The ¹L terms of f⁶ with contact repulsion: a test of Hund's first rule by pair counting

Six spin-½ fermions occupy the 14 states of one l = 3 shell, without spin–orbit coupling. With n_λ the number of pairs of orbital angular momentum λ,
H = 100 n₀ + 27 n₂ + 18 n₄ + 23 n₆,
scaled and rounded from a contact repulsion. Bound E, the lowest of the four ¹L terms, and compare it with the term that Hund's rules pick.

Bounds are rounded outwards (lower ones down, upper ones up). Gaps and percentages come from the printed numbers.

Hund's term ⁷F occurs once and contains the determinant with m = 3, 2, 1, 0, −1, −2 up. That has n₁ = 15/7, n₃ = 5 and n₅ = 55/7, so E(⁷F) = 0.

Minimizing ⟨H⟩ over mean n_λ ≥ 0, under conditions that every state obeys, bounds E from below. Of the 15 pairs, spin 0 makes Y = n₁ + n₃ + n₅ = S(S + 1)/2 + 3·6·4/8 = 9 triplets. L = 8 fixes X = 2 n₁ + 6 n₂ + 12 n₃ + 20 n₄ + 30 n₅ + 42 n₆ at 72 + 6·4·12 = 360. So E ≥ 108.0, at n₃ = 5/3, n₄ = 6 and n₅ = 22/3. The squares of the charge and spin multipoles of rank k ≤ 6 can't be negative: G_k = 6 + 2 Σ R_k n_λ ≥ 0 and G′_k = 18 + 2 (Σ_(λ odd) − 3 Σ_(λ even)) R_k n_λ ≥ 0, with the 6j symbol R_k = 7(−1)^λ{3 3 λ; 3 3 k}. With v particles unpaired (the seniority), the quasi-spin Casimir gives n₀ = (6 − v)(10 − v)/28. The levels divide into 2 with v = 4 and 2 with v = 6, so n₀ ≤ 3/7.

Each step imposes the violated condition that raises the bound most.
1. G₂ = 6 + (60 n₀ + 45 n₁ + 19 n₂ − 10 n₃ − 30 n₄ − 25 n₅ + 25 n₆)/30 is −20/3 there. Imposing G₂ ≥ 0 gives E ≥ 114.8, at n₁ = 15/7, n₄ = 51/11, n₅ = 48/7 and n₆ = 15/11. In its place, G′₄ (which was −4.0) would give 113.0.
2. G₃ = 6 − (6 n₀ + 3 n₁ − n₂ − 3 n₃ − n₄ + 3 n₅ − n₆)/3 is −1 there. Imposing G₃ ≥ 0 gives E ≥ 115.5, at n₁ = 27/14, n₃ = 1/2, n₄ = 9/2, n₅ = 46/7 and n₆ = 3/2.
Now all 12 hold. The linear program's multipliers give a certificate, in which no term after the first is negative in this sector. Using Σ n_λ = 15,
H = 231/2 + (1799/22) n₀ + (92/11) n₂ + (15/11) G₂ + (15/22) G₃ − (203/11) (Y − 9) + (5/44) (X − 360) ≥ 231/2.

The best ¹L vector in 18 determinants, with n_λ ≈ 1×10⁻⁵, 1.51, 0.66, 2.00, 2.73, 5.49, 2.61, gives E ≤ 127.1. Its excess of 11.6 over 115.5 comes from the certificate's terms (multiplier times value in the unrounded state), led by (92/11)·0.663 for n₂ (48%), (15/11)·2.88 for G₂ (34%) and (15/22)·3.00 for G₃ (18%). The linear program (1 ms) leaves a gap of 9.1% of 127.1, that vector's distance to ⁷F. For O cubic in the fermion operators, O†O + OO† ≥ 0 has no three-body part. These T1 and T2 conditions (90 ms) raise the bound to 122.9 (gap 3.3%).
So 122.9 ≤ E − E(⁷F) ≤ 127.1, with the lower bound from the run with T1 and T2, whose own certificate isn't printed. The ¹L terms obey Hund's first rule, as the sum rules already show.

Lower and upper bounds on the lowest term of each of these types, measured from ⁷F:
term | how many | linear program | + T1, T2 | at most
¹F | 4 | 110.5 | 117.7 | 127.5
¹G | 8 | 110.9 | 118.4 | 121.1
¹H | 4 | 111.4 | 119.2 | 121.5
¹I | 7 | 112.0 | 120.2 | 126.8
¹K | 3 | 113.6 | 121.4 | 131.1
¹L | 4 | 115.5 | 122.9 | 127.1
¹M | 2 | 117.5 | 124.6 | 126.8
¹N | 2 | 119.8 | 126.6 | 134.5
¹Q | 1 | 125.0 | 131.3 | 132.0